Beyond T2 with three-electron density matrices: selenium dioxide (SeO₂), (6e, 6o)

The model geometry is C2v, with these bond lengths in Å: each Se–O 1.60. Angle: O1–Se–O2 115°. H is the Coulomb Hamiltonian of 6 electrons in the 6 natural orbitals of a ¹A₁ CASSCF/cc-pVTZ solution, with 22 inner orbitals (11 a₁, 1 a₂, 4 b₁, 6 b₂) kept full. This finite model is defined by its integrals in double precision, and its lower bounds say nothing about the continuum.

Orbitals (C2v labels; main atomic weights):
1 (a₁): in-plane π*(Se–O); O 2p 77%, Se 4p 12%
2 (b₂): nonbonding; O 2p 93%
3 (a₂): nonbonding π; O 2p 98%
4 (b₁): π*(Se–O); O 2p 49%, Se 4p 46%
5 (a₁): σ*(Se–O); Se 4p 37%, O 2p 29%, non-valence 15%
6 (b₂): σ*(Se–O); Se 4p 57%, O 2p 21%, non-valence 13%

The determinant Φ with occupations |222000⟩ lies at −2549.5487 hartree. E is H's lowest singlet eigenvalue, in millihartree (mEh) from there, and −E will be called the correlation energy. How much of the gap that the two-electron conditions leave do the four three-electron conditions close, and which of them matter?

Energy bounds are rounded outwards (lower ones down, upper ones up). The gaps and percentages that follow come from the printed numbers, except the last sentence's shares, which are rounded to add up to 100%.

⟨H⟩ is linear in the one- and two-electron density matrices (the moments), so its minimum under conditions that every state obeys is a lower bound, here certified in interval arithmetic. The minimizing moments are called the optimum. With annihilators a, occupations n = a†a and their total N, ⟨B†B⟩ ≥ 0 for any linear combination B of monomials aa (D), a†a† (Q) or a†a (G). For aaa (T1) or a†aa (T2), the three-electron terms cancel in ⟨B†B + BB†⟩ ≥ 0. The moments are spin-invariant, and obey the sum rules ⟨X(N − 6)⟩ = ⟨XS_z⟩ = 0 for X = 1 or a†a.

Full CI (52 ¹A₁ functions) gives a state Ψ with the leading weights |222000⟩ 0.927, |220200⟩ 0.029, |211110⟩ 0.016, |121101⟩ 0.011, |112011⟩ 0.0060, |202020⟩ 0.0048. Ψ proves E ≤ −116.8423 and is numerically exact, so a lower bound's gap to that is its own slack. With two-electron moments alone:
conditions | E ≥ | gap | gap over −E | seconds
DQG | −120.55 | 3.7077 | 3.2% | 0.09
DQG+T1 | −120.06 | 3.2177 | 2.8% | 0.1
DQG+T1+T2 | −117.306 | 0.4637 | 0.40% | 0.4

T1 and T2 each ask only that a sum of two squares be positive. With three-electron moments as further unknowns, each square can be held positive alone: ⟨B†B⟩ ≥ 0 for B of type aaa (D3) and a†a†a† (Q3), which add up to T1, and a†aa (E3) and a†a†a (F3), which add up to T2. The sum rules, now also with X = a†a†aa, tie the 20 electron triples to the 15 pairs. The unknowns grow from 117 to 827, and the new conditions are matrices of these sizes, by spatial symmetry.
operators | a₁ | a₂ | b₁ | b₂
D3, Q3, spin 1/2 | 18 | 17 | 17 | 18
D3, Q3, spin 3/2 | 4 | 6 | 6 | 4
E3, F3, spin 1/2 | 56 | 52 | 52 | 56
E3, F3, spin 3/2 | 22 | 23 | 23 | 22

Each line below adds some of them to DQG+T1+T2. An eigenvalue is the least value of a condition's mean square over B with coefficients of norm 1, and the last column has those below −10⁻⁵ of the conditions left out, at the optimum found. That optimum is uncertified. Its three-electron moments do not enter ⟨H⟩ and need not be unique, so one violated inequality can sometimes be mended at no cost, even where the whole condition cannot.
added | E ≥ | gap over −E | share of the DQG+T1+T2 gap closed | seconds | eigenvalues
D3 and Q3 | −117.306 | 0.40% | 0% | 1.2 | E3 −0.011, F3 −0.011
E3 | −116.8777 | 0.030% | 92% | 1.7 | Q3 −0.00005, F3 −0.00013
F3 | −116.8806 | 0.033% | 92% | 1.9 | D3 −0.00005, E3 −0.00012
E3 and F3 | −116.8648 | 0.019% | 95% | 1.8 | –
all four | −116.8647 | 0.019% | 95% | 1.9 | –

With D3 and Q3, the optimum violates F3, for example on orbitals 1 [in-plane π*(Se–O)], 2 [nonbonding], 3 [nonbonding π] and 5, 6 [σ*(Se–O)]. Take B₁ = a†₂↑a†₃↑a₆↓ and B₂ = a†₁↑a†₃↑a₅↓.
rounded mean of | Ψ | optimum
B₁†B₁ = (1−n₂↑)(1−n₃↑)n₆↓ = n₆↓ − n₂↑n₆↓ − n₃↑n₆↓ + n₂↑n₃↑n₆↓ | 0.00054 | 0.00014
B₂†B₂ = (1−n₁↑)(1−n₃↑)n₅↓ | 0.00054 | 0.00013
B₁†B₂ = −(1−n₃↑)a†₁↑a†₆↓a₅↓a₂↑ | 0.00008 | 0.00022
In the last column the cross term's size exceeds the Cauchy–Schwarz limit √(0.00014×0.00013) = 0.00013. For B = B₁ − B₂, ⟨B†B⟩ = 0.00014 + 0.00013 − 2×0.00022 = −0.00017, against 0.00092 in Ψ. T2 lets this pass, because the optimum's ⟨BB†⟩ is about 1.9, which makes up for it. Imposing this 2×2 block alone gains next to nothing.

The optima can be compared with Ψ. In this selection, n with no arrow counts both spins, and S is an orbital's spin.
rounded mean of | Ψ | all four | DQG+T1+T2 | DQG
n₁ | 1.974 | 1.974 | 1.974 | 1.973
n₂ | 1.964 | 1.964 | 1.963 | 1.961
n₃ | 1.910 | 1.910 | 1.909 | 1.901
n₄ | 0.091 | 0.091 | 0.091 | 0.100
n₅ | 0.036 | 0.036 | 0.037 | 0.038
n₆ | 0.025 | 0.025 | 0.025 | 0.027
a†₄↑a†₄↓a₃↓a₃↑ | −0.170 | −0.170 | −0.171 | −0.187
a†₅↑a†₅↓a₂↓a₂↑ | −0.074 | −0.074 | −0.076 | −0.078
a†₆↑a†₆↓a₁↓a₁↑ | −0.054 | −0.054 | −0.055 | −0.057
S₃·S₄ | −0.019 | −0.019 | −0.018 | −0.018
S₂·S₅ | −0.016 | −0.016 | −0.016 | −0.017

So −116.8647 ≤ E ≤ −116.8423. The three-electron conditions divide the gap by about 0.4637/0.0224 = 21, for 4.8 times the run time. What is left is the sum of the certificate's squares in Ψ. In the one found, before rounding, F3 holds 55%, E3 holds 44% and the others 1%.